Weighted clusters for the spin-1/2 Heisenberg model in a field on the breathing pyrochlore lattice, J = (1, 0.8), h = 0.8

Spins 1/2 sit on the infinite breathing pyrochlore lattice. Its 3D cell has four sites (A1 to A4), and A2(0,0,1) is A2 shifted by (0,0,1) cells. Each cell's twelve bonds form two symmetry classes:
class 1, J₁ = 1: A1–A2, A1–A3, A1–A4, A2–A3, A2–A4, A3–A4 (making tetrahedra)
class 2, J₂ = 0.8: A1–A2(0,0,1), A1–A3(0,−1,0), A1–A4(−1,0,0), A2–A3(0,−1,−1), A2–A4(−1,0,−1), A3–A4(−1,1,0) (making tetrahedra)
H = Σ J Sᵢ·Sⱼ − h Σ Sᶻᵢ counts each bond once, with h = 0.8 and ħ = 1. Bound the ground-state energy per site, e.

Bounds are rounded outwards (lower ones down, upper ones up), and a tiny safety margin can shift even round values. Gaps and percentages come from the printed numbers.

Let c₁, c₂ be the means of ⟨S·S⟩ over each class and m that of ⟨Sᶻ⟩ over the sites. Then e = 1.5 c₁ + 1.2 c₂ − 0.8 m. Let each bond take the field (4/27)|J| from each end. One bond splits by its total Sᶻ, with levels −0.75, 0.25, 11/108, 43/108 in class 1; −0.6, 0.2, 11/135, 43/135 in class 2. Term by term, e ≥ −(3/2) × 0.75 − (3/2) × 0.6 = −2.0250.

Any state bounds e from above. These repeat a unit along the given cell vectors, perhaps with commuting or disjoint gates on top, so that interval arithmetic can evaluate them on the infinite lattice.
optimized unit | repeated by | e ≤
four unentangled spins | (1,0,0) (0,1,0) (0,0,1) | −0.2694
four spins with 12 commuting gates exp(−iθSᶻSᶻ), one a bond, in local axes | (1,0,0) (0,1,0) (0,0,1) | −0.4196
one 16-site cluster | (1,1,1) (1,−1,1) (1,−1,−1) | −0.4364
one 16-site cluster joined by four 4-site gates | (1,1,1) (1,−1,1) (1,−1,−1) | −0.4518

For Anderson's cluster bound, spread one cell's total couplings, 6 for c₁, 4.8 for c₂ and −3.2 for m, over the matching terms in a cluster, to make an operator W. Averaged over its symmetry copies, ⟨W⟩ = 4e in the ground state, so e ≥ λ/4 for its lowest eigenvalue λ. The weights can be tuned, and other terms added with weights that cancel over equivalent places, since neither changes that average. These are six of 46 clusters tried with tuned weights, each the best trade-off of bound and simplicity in its size range, except V, picked as a weaker contrast:
I, a class-1 triangle with two of its ten neighbours: A1, A2, A4, A1(0,0,−1), A4(−1,0,−1)
II, A1 with its six neighbours: A1, A2, A3, A4, A2(0,0,1), A3(0,−1,0), A4(−1,0,0)
III, A1 with its six neighbours and two further sites: A1, A2, A3, A4, A2(0,0,1), A3(0,−1,0), A4(−1,0,0), A3(0,−1,−1), A4(−1,0,−1)
IV, a class-2 bond with its eight neighbours and two further sites: A1, A2(0,0,1), A3(0,−1,0), A4(−1,0,0), A2, A1(0,0,1), A3(−1,0,0), A4(0,−1,0), A3, A4, A3(0,0,1), A4(0,0,1)
V, a hexagon with six of its twelve neighbours: A1, A2, A3(0,−1,−1), A1(0,−1,−1), A2(0,−1,0), A3(0,−1,0), A4(−1,0,0), A4(−1,0,−1), A4(−1,−1,−1), A1(0,0,−1), A2(0,0,1), A3(0,−2,−1)
VI, a class-1 bond with its eight neighbours and four further sites: A1, A2, A1(0,0,−1), A3, A4, A3(0,−1,−1), A4(−1,0,−1), A2(0,0,1), A3(0,−1,0), A4(−1,0,0), A1(0,0,1), A3(0,0,1), A4(0,0,1), A2(0,0,−1)

The table has certified lower bounds on e, with the number of free weights in brackets. The gap is from a row's best bound to the best trial state's energy, relative to that energy's magnitude, 0.4518.
cluster | sites | bonds by class | equal weights | tuned weights | added pair terms | added three-site terms | gap | seconds
I | 5 | 3+3 | −0.7551 | −0.7025 (4) | −0.6973 (8) | −0.6905 (10) | 53% | 0.1
II | 7 | 6+6 | −0.6218 | −0.5468 (4) | −0.5448 (8) | −0.5429 (14) | 20% | 0.4
III | 9 | 6+9 | −0.6387 | −0.5461 (13) | −0.5435 (41) | −0.5400 (145) | 20% | 6
IV | 12 | 14+6 | −0.6205 | −0.5353 (10) | −0.5340 (40) | −0.5231 (178)* | 16% | 57
V | 12 | 3+18 | −1.2904 | −1.1629 (5) | −1.1582 (17) | −1.1575 (67) | 156% | 14
VI | 14 | 13+12 | −0.6463 | −0.5304 (24) | −0.5294 (98) | not run | 17% | 75
A * marks a search that stopped early. On IV, tuned weights close 51% of the gap from −0.6205, added pair terms 0.77% and added three-site terms 6.5%. The 9 sites of III beat the 12 of V by 0.6175.

Number the sites of IV from 1 to 12. Each row's terms share its weight evenly.
for | terms | equal weight | mean in a ground state of that W | tuned weight
c₁ | 1–5, 2–6 | 6/7 | −0.038 | 1.344
c₁ | 1–9, 1–10, 2–11, 2–12 | 12/7 | −0.038 | 2.689
c₁ | 3–8, 4–7 | 6/7 | −0.114 | 0
c₁ | 5–9, 5–10, 6–11, 6–12 | 12/7 | −0.250 | 1.311
c₁ | 9–10, 11–12 | 6/7 | −0.250 | 0.656
c₂ | 1–2 | 0.8 | −0.231 | 1.292
c₂ | 1–3, 1–4, 2–3, 2–4 | 3.2 | −0.231 | 3.116
c₂ | 3–4 | 0.8 | −0.231 | 0.392
m | 1, 2 | −8/15 | 0.028 | −1.472
m | 3, 4 | −8/15 | 0.028 | −0.318
m | 5, 6 | −8/15 | 0.157 | −0.47
m | 7, 8 | −8/15 | 0.472 | 0
m | 9, 10, 11, 12 | −16/15 | 0.157 | −0.94
Equal weights let m be 0.028 on site 3 but 0.472 on the equivalent site 7. Tuning gives these two terms the weights −0.16 and 0, and both means become 0.063 in a mixture of the tuned W's lowest states. For total Sᶻ = 1, 2, 3, 4, 5, W's lowest levels are −2.1411, −2.1411, −2.1411, −2.1251, −1.3854, and no other sector goes below the least of them. With these rounded weights, interval Cholesky factorization proves W ≥ −2.1412, so e ≥ −0.5353.

The best lower bound is the table's entry for IV with added three-site terms, whose certificate isn't printed. So −0.5231 ≤ e ≤ −0.4518, which is 0.1824 to 0.2537 below the unentangled state's −0.2694. Diagonalizing 16 sites with periods (1,1,1) (1,−1,1) (1,−1,−1) gives an uncertified −0.4980.
uncertified mean | optimum of cluster IV | best trial state | difference × coefficient in e
c₁ | −0.1777 | −0.1602 | 0.0263
c₂ | −0.1745 | −0.1295 | 0.0540
m | 0.0586 | 0.0702 | −0.0093
The last column adds up to 0.0710, which differs from cluster IV's gap of 0.0713 as its optimum's means are only approximate.

Retuning cluster IV, without added terms, at other values of h gives these bounds, beside its uncertified means:
h | e ≥ | c₁ | c₂ | m
0.2 | −0.5108 | −0.20 | −0.17 | 0.02
0.4 | −0.5168 | −0.20 | −0.17 | 0.03
0.6 | −0.5248 | −0.19 | −0.17 | 0.05
1 | −0.5507 | −0.17 | −0.17 | 0.09
1.2 | −0.5701 | −0.16 | −0.16 | 0.11
1.6 | −0.6206 | −0.15 | −0.15 | 0.14
Used as a trial state at another h, the original ground state has energy e + (−m)(h − 0.8), which can't be below that row's bound. Since e ≤ −0.4518, h = 1.6 gives m ≤ (−0.6206 + 0.4518)/(−0.8) ≤ 0.211 and h = 0.2 gives m ≥ (−0.5108 + 0.4518)/0.6 ≥ −0.099.